An acceptor in a spherical valence band in an exchange field

The Luttinger parameters are γ₁ = 1 and γ₂ = γ₃ = 0.25. With spin-3/2 matrices J, in effective atomic units, H = 0.8125p² − 0.25(p·J)² − 0.05J_z − 1/r. Enclose E, the lowest level with F_z = L_z + J_z = 3/2 and even parity, in the 3D continuum.

Bounds are rounded outwards (lower ones down, upper ones up), and each ε up to which W ≥ 0 is proved is rounded down. Gaps and percentages come from the printed numbers.

The bands' inverse masses are 0.5 and 1.5. At p = 0 the states J_z = 3/2, 1/2, −1/2, −3/2 have energies −0.075, −0.025, 0.025 and 0.075, so the lowest edge is E₀ = −0.075. The kinetic energy is ½p·Gp for a 12×12 matrix G, whose symmetric choice has eigenvalues 0 (×4), 1.25 (×6) and 2.25 (×2). The momenta commute, so ½iε_abc J_c can be added to G_ab for free, which makes them 0.5 (×10) and 3.5 (×2).

The kinetic energy is at least 0.25p², and the sector's lowest Coulomb level has n = 1, so E ≥ −1/(2·0.5·1²) − 0.075 ≥ −1.0750. From above, the trial function e^(−λr) with nℓ, m, spin = 1s, 0, 3/2 has ⟨H⟩ = 0.5λ² − λ − 0.075, and λ = 1 gives E ≤ −0.575.

To prove E ≥ ε, show that H − ε has no negative eigenvalue. For a share t of the kinetic energy, write H − ε = [t(p² + λ²)/2 − 1/r] + W. The bracket is diagonal in the Sturmians, which are Coulomb functions with the common exponent λ and ⟨1/r⟩ = 1. Its entries are tλn − 1, with n = radial nodes + ℓ + 1, so only the first few are negative. W is a sum of squares ‖Xψ‖². Projecting each Xψ on a few Sturmians can only lower it, and leaves a finite matrix (Bazley–Fox).

Take t = 0.49, λ = 1.7 and ε = −0.7831, so that W = ½p·(G − 0.49)p + diag(0.00005, 0.05005, 0.10005, 0.15005). Drop the last term, which is positive. Let c₁ to c₁₀ be ψ's coefficients on (nℓ, m, spin) = (1s, 0, 3/2), (2s, 0, 3/2), (3s, 0, 3/2), (3d, 2, −1/2), (3d, 1, 1/2), (3d, 0, 3/2), (4s, 0, 3/2), (4d, 2, −1/2), (4d, 1, 1/2), (4d, 0, 3/2). The bracket is nonnegative on all others, and on these it gives
  −0.167c₁² + 0.666c₂² + 1.499c₃² + 1.499c₄² + 1.499c₅² + 1.499c₆² + 2.332c₇² + 2.332c₈² + 2.332c₉² + 2.332c₁₀².
Projected on n ≤ 3, the term in p·(G − t)p adds
  0.3902(c₁ + (√2/3)c₂ − (√3/3)c₃ + 1.132c₄ − 1.132c₅ + (50√6/153)c₆ − (1/3)c₇ + 0.4622c₈ − 0.4622c₉ + 0.3268c₁₀)²
  + 0.4335(c₂ − (√2/2)c₇ + (50/51)c₈ − (50/51)c₉ + (25√2/51)c₁₀)²
  + 0.02020(c₄ − (50/101)c₅ + (25√2/101)c₆ + (√6/6)c₈ − 0.2021c₉ + 0.1429c₁₀)²
  + 0.01525(c₅ − 0.2341c₆ + (√6/6)c₉ − 0.09559c₁₀)²
  + 0.01189(c₆ + (√6/6)c₁₀)²
  + 0.01683(c₈ − (50/101)c₉ + (25√2/101)c₁₀)²
  + 0.01271(c₉ − 0.2341c₁₀)²
  + 0.009907(c₁₀)².
The sum has the diagonal 0.223, 1.19, 1.63, 2.02, 2.02, 1.76, 2.59, 2.85, 2.85, 2.60. Eliminating c₁₀ down to c₁ gives the pivots 2.60, 2.80, 2.73, 2.50, 1.75, 1.92, 1.83, 1.57, 0.968, 0.027. With no negative pivots, E ≥ −0.7831.

Now every square is projected on n ≤ N + 1 and ℓ ≤ max ℓ + 1. The upper bound is Rayleigh–Ritz's on n ≤ N, with its own λ, and both are checked in interval arithmetic.
N | max ℓ | functions | λ | t | lower | upper | gap/binding | seconds, given λ
1 | 0 | 1 | 1.7 | 0.48 | −0.769 | −0.57 | 0.31 | 0.1
2 | 1 | 2 | 1.6 | 0.49 | −0.744 | −0.57 | 0.27 | 0.1
3 | 2 | 6 | 1.6 | 0.49 | −0.729 | −0.7092 | 0.031 | 0.09
5 | 4 | 18 | 1.6 | 0.49 | −0.7219 | −0.7164 | 0.0086 | 0.09
7 | 5 | 34 | 1.6 | 0.49 | −0.7199 | −0.71775 | 0.0033 | 0.09
10 | 6 | 74 | 1.6 | 0.49 | −0.71886 | −0.71801 | 0.0013 | 0.1
14 | 7 | 122 | 1.6 | 0.49 | −0.71844 | −0.718100 | 5.3e-4 | 0.2
20 | 8 | 242 | 1.6 | 0.49 | −0.71825 | −0.718124 | 2.0e-4 | 0.3
28 | 10 | 442 | 1.6 | 0.49 | −0.718176 | −0.718128 | 7.5e-5 | 0.7
36 | 12 | 698 | 1.6 | 0.49 | −0.718152 | −0.718128 | 3.7e-5 | 2
The binding energy obeys 0.643128 ≤ E₀ − E ≤ 0.643152, and relative gaps use its lower end. The earlier lower bounds fall short of the best upper one by 55% (heaviest mass) and 10% (the worked projection).

Keeping only the lowest angular momenta, at N = 20 and the same λ, with t searched afresh:
max ℓ | its weight in ψ at N = 36 (uncertified) | lower | upper
0 | 0.89896 | −0.727 | −0.57
2 | 0.10103 | −0.71825 | −0.718112
4 | 6.4e-6 | −0.71825 | −0.718124
6 | 4.2e-12 | −0.71825 | −0.718124

At N = 20 and λ = 1.6, a small t leaves more Sturmians with tλn < 1, and a large t makes W ≥ 0 fail sooner:
t | 1/(tλ) | W ≥ 0 is proved up to ε = | lower
0.05 | 12.5 | −0.1390 | −0.738
0.1 | 6.25 | −0.2030 | −0.7206
0.3 | 2.08 | −0.4590 | −0.71855
0.49 | 1.28 | −0.7022 | −0.71825

The best Ritz function's moments (uncertified), with the first trial's in brackets, are ⟨1/r⟩ ≈ 1.30 (1.00), ⟨r⟩ ≈ 1.20 (1.50), ⟨p²⟩ ≈ 2.07 (1.00), ⟨J_z⟩ ≈ 1.39 (1.50) and ⟨J_z²⟩ ≈ 2.09 (2.25).

Other levels, bounded the same way:
sector | level | lower | upper | level − E ≥ | ≤
F_z = 1/2, even | 1 | −0.67260 | −0.67253 | 0.04552 | 0.04563
F_z = 3/2, odd | 1 | −0.29168 | −0.29166 | 0.42644 | 0.42650
F_z = 1/2, odd | 1 | −0.26569 | −0.26568 | 0.45243 | 0.45248

The sector's lowest level of H + gJ_z is concave in g, and its slope is the mean ⟨J_z⟩. So the chords between lower bounds at ±g and E ≤ −0.718128 enclose that mean.
g | lower at g | lower at −g | mean ≥ | ≤
0.01 | −0.704314 | −0.732021 | 1.3814 | 1.3893
0.002 | −0.715382 | −0.720924 | 1.373 | 1.398
0.0002 | −0.717875 | −0.718428 | 1.26 | 1.50